A moment bootstrap for the spinless t–V model on a chain with four-rings and three sites per cell at n = 1/2

Spinless fermions move on an infinite one-dimensional lattice with sites A, B and C in each cell. Each cell's bonds, with the far end's cell offset in brackets, are of four types:
  α: A–C
  β: B–C
  γ: A–B(1), B–A(1)
  δ: B–B(1)
Coordination numbers are 3 for A, 5 for B, and 2 for C.

  H = Σ_bonds [−t T_ij + V q_i q_j],

with T_ij = c†_i c_j + h.c. and q_i = n_i − ½. Here t = 1 and V = 0.5. There are n = 1/2 fermions per site, or 3/2 per cell, and e is the ground-state energy per site. Which families of operators raise the lower bound on e most?

Bounds on e are rounded outwards (lower ones down, upper ones up), and a tiny safety margin can shift even round values. Gaps and percentages come from the rounded bounds.

For any operators O_a, the matrix ⟨O_a† O_b⟩ is positive semidefinite. The expectation values (moments) of a ground state averaged over the symmetries of H, particle–hole included, obey this. So the least energy of all symmetric moments that do, and that have the given density, is a lower bound, which a sum of squares certifies. Sites are named by position, so B1 is site B of cell 1. The equations of motion
  [c(A1), H] = −[c(B0) + c(C1) + c(B2)] + 0.5 [q(B0) + q(C1) + q(B2)] c(A1),
  [c(B1), H] = −[c(A0) + c(B0) + c(C1) + c(A2) + c(B2)] + 0.5 [q(A0) + q(B0) + q(C1) + q(A2) + q(B2)] c(B1),
  [c(C0), H] = −[c(A0) + c(B0)] + 0.5 [q(A0) + q(B0)] c(C0)
suggest which O to try.

Positive density matrices on single bonds, kept throughout, give e ≥ −1.87501. At that optimum the amplitudes g = ⟨c†_i c_j⟩ around site B have Σg² = 5 × 0.500² ≈ 1.250, above Pauli's limit ⟨n⟩(1 − ⟨n⟩) = 0.500 × 0.500 ≈ 0.250. Operators are taken from windows: those of radius 0 to 8, counted in bonds, around the site C0 hold 1, 3, 7, 13, …, 37 and 43 sites. Taking as O every c_i and c†_i in the largest window gives −0.93334. With windows of radius 0, 1, 2, 3, 5 and 8 this bound is −1.87501, −1.67974, −0.95229, −0.93870, −0.93448 and −0.93334.

Upper bounds come from trial states. Uncorrelated sites, filled at random, have energy 0. A Hartree–Fock state in a doubled cell (densities that differ by up to 0.18 on equivalent sites) gives e ≤ −0.77178. Matrix-product states of bond dimension 16, 40 and 100 give e ≤ −0.77645, −0.77808 and −0.77827. A gap is the distance from a lower bound to −0.77827, relative to the energy 0.77827 gained over the uncorrelated sites.

Each round now tries every remaining family and keeps the best. One-site operators fill the window of radius 5, and the others that of radius 4, which has 28 bonds. Here a pair i, j is a bond; l is two bonds from i. Adjoints are included. The 6-site ρ is the density matrix of the sites A0 B0 C0 A1 B1 C1. A ground state also has ⟨[H, O]⟩ = 0, which is tried for number-conserving O of low degree whose equation needs no new moments. Each entry is the rise of the rounded lower bound, in percent of the distance 0.15507 from −0.93334 to the upper bound, and 0 stands for anything under 0.05.
family | new moments at first | round 1 | round 2 | round 3 | round 4
{n_i, c†_i c_j} | 182 | 57.1 | 1.9 | 0.1 | 0.1
c_i c_j | 75 | 0 | 0 | 0 | 0
q_i c_j | 260 | 90.6 | kept | kept | kept
q_i q_j | 71 | 0 | 0 | 0 | 0
c_i c_l | 215 | 0 | 0 | 0 | 0
q_i c_l | 599 | 0 | 5.0 | kept | kept
6-site ρ | 136 | 50.5 | 1.2 | 0 | 0.1
⟨[H, O]⟩ = 0 | 0 | no equations | 0.3 | 0.1 | kept
Once q_i c_j is in, the gain from q_i c_l grows from 0% to 5.0%. Most of what {n_i, c†_i c_j} offered in round 1 is also supplied by q_i c_j. Most of what 6-site ρ offered in round 1 is also supplied by q_i c_j.

In the ladder each row adds to those above it. The last columns are some uncertified means at one optimum. Sums and limits use their unrounded values.
added | moments | largest matrix | seconds for this solve alone | lower bound | gap | T_ij on α | T_ij on β | T_ij on γ | q_i q_j on γ | T_ij on δ | Σg² | Pauli's limit
bonds only | 8 | 2 | <0.1 | −1.87501 | 141% | 1.000 | 1.000 | 1.000 | −0.250 | 1.000 | 1.250 | 0.250
c_i | 45 | 43 | <0.1 | −0.93334 | 20% | 0.464 | 0.649 | 0.489 | −0.250 | 0.085 | 0.228 | 0.250
q_i c_j | 305 | 99 | 0.2 | −0.79280 | 1.9% | 0.501 | 0.603 | 0.456 | −0.104 | 0.103 | 0.200 | 0.250
q_i c_l | 1217 | 193 | 2 | −0.78511 | 0.88% | 0.493 | 0.621 | 0.468 | −0.089 | 0.084 | 0.210 | 0.250
⟨[H, O]⟩ = 0 | 1217 | 193 | 3 | −0.78490 | 0.85% | 0.500 | 0.622 | 0.467 | −0.089 | 0.078 | 0.209 | 0.250
{n_i, c†_i c_j} | 1371 | 193 | 4 | −0.78467 | 0.82% | 0.497 | 0.626 | 0.469 | −0.087 | 0.076 | 0.211 | 0.250
all the others at once | 1801 | 193 | 5 | −0.78455 | 0.81% | 0.495 | 0.626 | 0.470 | −0.088 | 0.075 | 0.211 | 0.250

From the bound −0.78467 after round 4, leaving out c_i costs 0.04864; q_i c_j costs 0.02013; q_i c_l costs 0.00472; ⟨[H, O]⟩ = 0 costs 0.00033; {n_i, c†_i c_j} costs 0.00023.

The gap 0.00628 of the best bound splits among the terms of H by the difference of their uncertified means:
term | coefficient per site | mean in the bound | in the best trial state | part of the gap
T_ij on α bonds | −1/3 | 0.4955 | 0.4843 | 0.0037
q_i q_j on α bonds | 1/6 | −0.0952 | −0.0832 | 0.0020
T_ij on β bonds | −1/3 | 0.6260 | 0.6422 | −0.0054
q_i q_j on β bonds | 1/6 | −0.1258 | −0.1203 | 0.0009
T_ij on γ bonds | −2/3 | 0.4698 | 0.4751 | −0.0035
q_i q_j on γ bonds | 1/3 | −0.0876 | −0.0752 | 0.0041
T_ij on δ bonds | −1/3 | 0.0755 | 0.0702 | 0.0018
q_i q_j on δ bonds | 1/6 | −0.0381 | −0.0219 | 0.0027

Result: −0.78455 ≤ e ≤ −0.77827, a gap of 0.81%.